A particle in a polyiamond of 38 triangles

·· ·· ·· ·· ▲A ·· ·· ·· ·· ·· ·· ·· ··
·· ·· ·· ▲B ▼C ▲D ·· ·· ·· ·· ·· ·· ··
·· ·· ▲E ▼F ▲G ▼H ▲I ▼J ▲K ▼L ▲M ▼N ··
▼O ▲P ▼Q ▲R ▼S ▲T ▼U ▲V ▼W ▲X ▼Y ·· ··
▲Z ▼a ·· ▼b ▲c ▼d ▲e ▼f ▲g ▼h ▲i ▼j ▲k
·· ·· ·· ·· ·· ·· ·· ·· ·· ·· ▼l ·· ··

These equilateral triangles of side 1 are joined along their common edges. Bound the lowest eigenvalue λ₁ of the continuum −∇² with hard walls. How fast do the bounds converge?

Bounds are rounded outwards (lower ones down, upper ones up), and the tabulated levels μ are rounded down. Gaps and errors come from the printed numbers.

The area is 19√3/2, so Faber–Krahn gives λ₁ ≥ 1.104. Along the three lattice directions, chord lengths ℓ are at most (5, 5, 4) in F; (6, 5, 3) in Q, U and V; (5, 5, 3) in E, H, I, f and g. Each chord costs at least π²/ℓ², |∇ψ|² is 2/3 of the three squared derivatives' sum, and no triangle, listed or not, has a smaller Σ1/ℓ² than the first, so λ₁ ≥ (2π²/3)(1/25 + 1/25 + 1/16) ≥ 0.9376.

Crouzeix–Raviart functions are linear on each triangle and match only at edge midpoints. Their lowest level μ obeys μu = 16u − 4s, where s sums u over the other edges of an edge's two triangles. By Collatz–Wielandt, the largest s/u for any positive u on the 45 inner edges bounds μ from below:

edge | u | s | s/u ≤
AC | 11 | 17 + 20 = 37 | 3.364
BC | 17 | 11 + 30 + 20 = 61 | 3.589
BF | 30 | 17 + 33 + 58 = 108 | 3.600
CD | 20 | 11 + 17 + 43 = 71 | 3.550
DH | 43 | 20 + 68 + 67 = 155 | 3.605
EF | 33 | 30 + 30 + 58 = 118 | 3.576
EQ | 30 | 33 + 28 + 46 = 107 | 3.567
FG | 58 | 30 + 33 + 68 + 77 = 208 | 3.587
GH | 68 | 43 + 58 + 77 + 67 = 245 | 3.603
GS | 77 | 58 + 68 + 68 + 84 = 278 | 3.611
HI | 67 | 43 + 68 + 51 + 80 = 242 | 3.612
IJ | 51 | 67 + 80 + 36 = 183 | 3.589
IU | 80 | 67 + 51 + 88 + 83 = 289 | 3.613
JK | 36 | 51 + 28 + 51 = 130 | 3.612
KL | 28 | 36 + 51 + 14 = 101 | 3.608
KW | 51 | 36 + 28 + 69 + 51 = 184 | 3.608
LM | 14 | 28 + 8 + 14 = 50 | 3.572
MN | 8 | 14 + 14 = 28 | 3.500
MY | 14 | 14 + 8 + 28 = 50 | 3.572
OP | 12 | 28 + 13 = 41 | 3.417
PQ | 28 | 30 + 12 + 13 + 46 = 101 | 3.608
Pa | 13 | 12 + 28 + 4 = 44 | 3.385
QR | 46 | 30 + 28 + 68 + 38 = 164 | 3.566
RS | 68 | 77 + 46 + 38 + 84 = 245 | 3.603
Rb | 38 | 46 + 68 + 21 = 135 | 3.553
ST | 84 | 77 + 68 + 88 + 69 = 302 | 3.596
TU | 88 | 80 + 84 + 69 + 83 = 316 | 3.591
Td | 69 | 84 + 88 + 36 + 40 = 248 | 3.595
UV | 83 | 80 + 88 + 69 + 63 = 300 | 3.615
VW | 69 | 51 + 83 + 63 + 51 = 248 | 3.595
Vf | 63 | 83 + 69 + 39 + 36 = 227 | 3.604
WX | 51 | 51 + 69 + 28 + 36 = 184 | 3.608
XY | 28 | 14 + 51 + 36 = 101 | 3.608
Xh | 36 | 51 + 28 + 27 + 23 = 129 | 3.584
Za | 4 | 13 | 3.250
bc | 21 | 38 + 36 = 74 | 3.524
cd | 36 | 69 + 21 + 40 = 130 | 3.612
de | 40 | 69 + 36 + 39 = 144 | 3.600
ef | 39 | 63 + 40 + 36 = 139 | 3.565
fg | 36 | 63 + 39 + 27 = 129 | 3.584
gh | 27 | 36 + 36 + 23 = 95 | 3.519
hi | 23 | 36 + 27 + 10 + 10 = 83 | 3.609
ij | 10 | 23 + 10 + 3 = 36 | 3.600
il | 10 | 23 + 10 = 33 | 3.300
jk | 3 | 10 | 3.334

So μ ≥ 16 − 4×300/83 = 128/83, from UV. Liu's bound 1/λ₁ ≤ 1/μ + (0.1893h)² allows for what such functions miss on triangles of side h. With h = 1 it gives λ₁ ≥ 1.461. From above, take a continuous piecewise linear ψ with these values on the lattice with h = 1/2, where dots lie on the wall:

                     ·
                   ·   ·
                 ·   1   ·
               ·   3   4   ·
             ·   5   8   7   ·   ·   ·   ·   ·   ·   ·
           ·   6  11  13  12   9   7   5   3   1   ·
 ·   ·   ·   5  11  15  17  16  14  11   7   3   ·
   ·   1   2   7  13  17  18  17  14  10   5   ·
     ·   1   ·   7  12  14  15  13  10   6   ·   ·   ·
   ·   0   ·   ·   5   7   8   8   7   5   2   1   0   ·
 ·   ·   ·       ·   ·   ·   ·   ·   ·   ·   1   ·   ·   ·
                                           ·   ·
                                             ·

With Σψ² = 4738 and Σψψ′ = 12641 over neighbouring pairs, λ₁ ≤ 32(14214 − 12641)/(14214 + 12641) ≤ 1.875. On finer meshes, the same two methods give:

h | edges | μ | lower | upper | gap/upper | time
1/2 | 204 | 1.71723 | 1.6912 | 1.8628 | 9.2% | 10 ms
1/4 | 864 | 1.7528449 | 1.74599 | 1.80071 | 3.0% | 20 ms
1/8 | 3552 | 1.7653439 | 1.76360 | 1.78195 | 1.0% | 60 ms
1/16 | 14400 | 1.7698609 | 1.769422 | 1.775888 | 0.36% | 0.7 s (also bounding λ₂ to λ₅)

Given λ₂ ≥ 3.13 from the last mesh, Lehmann–Goerisch with 3097 quartic functions narrows this to 1.772603 ≤ λ₁ ≤ 1.772630.

Against λ₁ ≈ 1.772617, halving h divides the lower bound's error by 3.06, 2.95 and 2.82 in turn, and the upper bound's by 3.21, 3.01 and 2.85. The widest corners are 300°, where ψ grows as r^(3/5), so the factor should tend to 2^(6/5) = 2.30 rather than 4.